Local energies for the transverse-field Ising model on an open chain of five sites

The bonds ⟨ij⟩ are 1–2, 2–3, 3–4, 4–5. With Pauli matrices, H = Σ J ZᵢZⱼ − Σ h Xᵢ. Enclose the lowest eigenvalue E₀ for
  (a) J = −1; h = 2
  (b) J = −2; h = 1 on sites 1, 5 and 3 elsewhere

Bounds are rounded outwards (lower ones down, upper ones up). Percentages come from the rounded numbers as printed.

(a) No off-diagonal element is positive, so by Perron–Frobenius some ground state is nonnegative and has every symmetry. Up to the site permutation (1 5)(2 4), and flipping all spins, the amplitudes (with their weights) are ψ₁ on ↑↑↑↑↑ (2), ψ₂ on ↓↑↑↑↑ (4), ψ₃ on ↑↓↑↑↑ (4), ψ₄ on ↑↑↓↑↑ (2), ψ₅ on ↓↓↑↑↑ (4), ψ₆ on ↓↑↓↑↑ (4), ψ₇ on ↓↑↑↓↑ (4), ψ₈ on ↓↑↑↑↓ (2), ψ₉ on ↑↓↓↑↑ (4), ψ₁₀ on ↑↓↑↓↑ (2). The weight w counts the configurations that share an amplitude. H is symmetric for the squared norm Σ wψ², and ⟨H⟩ = Σ wψ(Hψ)/Σ wψ². On the amplitudes, H acts as
  (Hψ)₁ = −4ψ₁ − 4ψ₂ − 4ψ₃ − 2ψ₄
  (Hψ)₂ = −2ψ₁ − 2ψ₂ − 2ψ₅ − 2ψ₆ − 2ψ₇ − 2ψ₈
  (Hψ)₃ = −2ψ₁ − 2ψ₅ − 2ψ₇ − 2ψ₉ − 2ψ₁₀
  (Hψ)₄ = −2ψ₁ − 4ψ₆ − 4ψ₉
  (Hψ)₅ = −2ψ₂ − 2ψ₃ − 4ψ₅ − 2ψ₆ − 2ψ₉
  (Hψ)₆ = −2ψ₂ − 2ψ₄ − 2ψ₅ + 2ψ₆ − 2ψ₇ − 2ψ₁₀
  (Hψ)₇ = −2ψ₂ − 2ψ₃ − 2ψ₆ − 2ψ₉
  (Hψ)₈ = −4ψ₂ − 4ψ₉ − 2ψ₁₀
  (Hψ)₉ = −2ψ₃ − 2ψ₄ − 2ψ₅ − 2ψ₇ − 2ψ₈
  (Hψ)₁₀ = −4ψ₃ − 4ψ₆ − 2ψ₈ + 4ψ₁₀
The row sums are −14, −12, −10, −10, −12, −8, −8, −10, −10, −6, so E₀ ≥ −14 (Gershgorin).

For any positive ψ, the lowest level is a weighted average of the entry-by-entry ratios Hψ/ψ, as the overlap of ψ with that nonnegative ground state shows. So the least ratio is a lower bound (Barta), while ⟨H⟩ is an upper bound. ψ = (5, 4, 3, 3, 4, 3, 3, 3, 3, 2) gives Hψ = (−54, −44, −34, −34, −42, −26, −26, −32, −32, −22), with ratios of about −10.8, −11, −11.33, −11.33, −10.5, −8.67, −8.67, −10.67, −10.67, −11. The least gives E₀ ≥ −34/3 ≥ −11.3334, and ⟨H⟩ = (−540 − 704 − 408 − 204 − 672 − 312 − 312 − 192 − 384 − 88)/(50 + 64 + 36 + 18 + 64 + 36 + 36 + 18 + 36 + 8) = −636/61 ≤ −10.4262.

ψ = (18, 14, 11, 11, 14, 9, 9, 11, 11, 7) gives Hψ = (−194, −150, −118, −116, −146, −92, −90, −114, −112, −74), with ratios of about −10.78, −10.71, −10.73, −10.55, −10.43, −10.22, −10, −10.36, −10.18, −10.57. The least gives E₀ ≥ −97/9 ≥ −10.7778, and ⟨H⟩ = (−6984 − 8400 − 5192 − 2552 − 8176 − 3312 − 3240 − 2508 − 4928 − 1036)/(648 + 784 + 484 + 242 + 784 + 324 + 324 + 242 + 484 + 98) ≤ −10.4956.

Hence −10.7778 ≤ E₀ ≤ −10.4956, a gap of 4.3% of the trial energy's depth below the best unsymmetrized configuration (at −4). Numerically (uncertified) E₀ ≈ −10.5039, so the lower bound has 97% of the slack.

(b) Now
  (Hψ)₁ = −8ψ₁ − 2ψ₂ − 6ψ₃ − 3ψ₄
  (Hψ)₂ = −ψ₁ − 4ψ₂ − 3ψ₅ − 3ψ₆ − 3ψ₇ − ψ₈
  (Hψ)₃ = −3ψ₁ − ψ₅ − ψ₇ − 3ψ₉ − 3ψ₁₀
  (Hψ)₄ = −3ψ₁ − 2ψ₆ − 6ψ₉
  (Hψ)₅ = −3ψ₂ − ψ₃ − 7ψ₅ − 3ψ₆ − ψ₉
  (Hψ)₆ = −3ψ₂ − ψ₄ − 3ψ₅ + 4ψ₆ − 3ψ₇ − ψ₁₀
  (Hψ)₇ = −3ψ₂ − ψ₃ − 3ψ₆ + ψ₇ − ψ₉
  (Hψ)₈ = −2ψ₂ − 6ψ₉ − 3ψ₁₀
  (Hψ)₉ = −3ψ₃ − 3ψ₄ − ψ₅ − ψ₇ − 3ψ₈
  (Hψ)₁₀ = −6ψ₃ − 2ψ₆ − 3ψ₈ + 8ψ₁₀
The row sums are −19, −15, −11, −11, −15, −7, −7, −11, −11, −3, so E₀ ≥ −19.

ψ = (6, 4, 3, 3, 4, 2, 2, 3, 3, 2) gives Hψ = (−83, −49, −39, −40, −52, −27, −22, −32, −33, −15), with ratios of about −13.83, −12.25, −13, −13.33, −13, −13.5, −11, −10.67, −11, −7.5. The least gives E₀ ≥ −83/6 ≥ −13.8334, and ⟨H⟩ = (−996 − 784 − 468 − 240 − 832 − 216 − 176 − 192 − 396 − 60)/(72 + 64 + 36 + 18 + 64 + 16 + 16 + 18 + 36 + 8) = −1090/87 ≤ −12.5287.

ψ = (20, 11, 9, 9, 11, 6, 5, 6, 7, 4) gives Hψ = (−263, −136, −109, −114, −144, −70, −62, −76, −88, −52), with ratios of about −13.15, −12.36, −12.11, −12.67, −13.09, −11.67, −12.4, −12.67, −12.57, −13. The least gives E₀ ≥ −13.15, and ⟨H⟩ = (−10520 − 5984 − 3924 − 2052 − 6336 − 1680 − 1240 − 912 − 2464 − 416)/(800 + 484 + 324 + 162 + 484 + 144 + 100 + 72 + 196 + 32) ≤ −12.6976.

Hence −13.15 ≤ E₀ ≤ −12.6976, a gap of 9.6% of the trial energy's depth below the best unsymmetrized configuration (at −8). Numerically E₀ ≈ −12.7176, so the lower bound has 96% of the slack.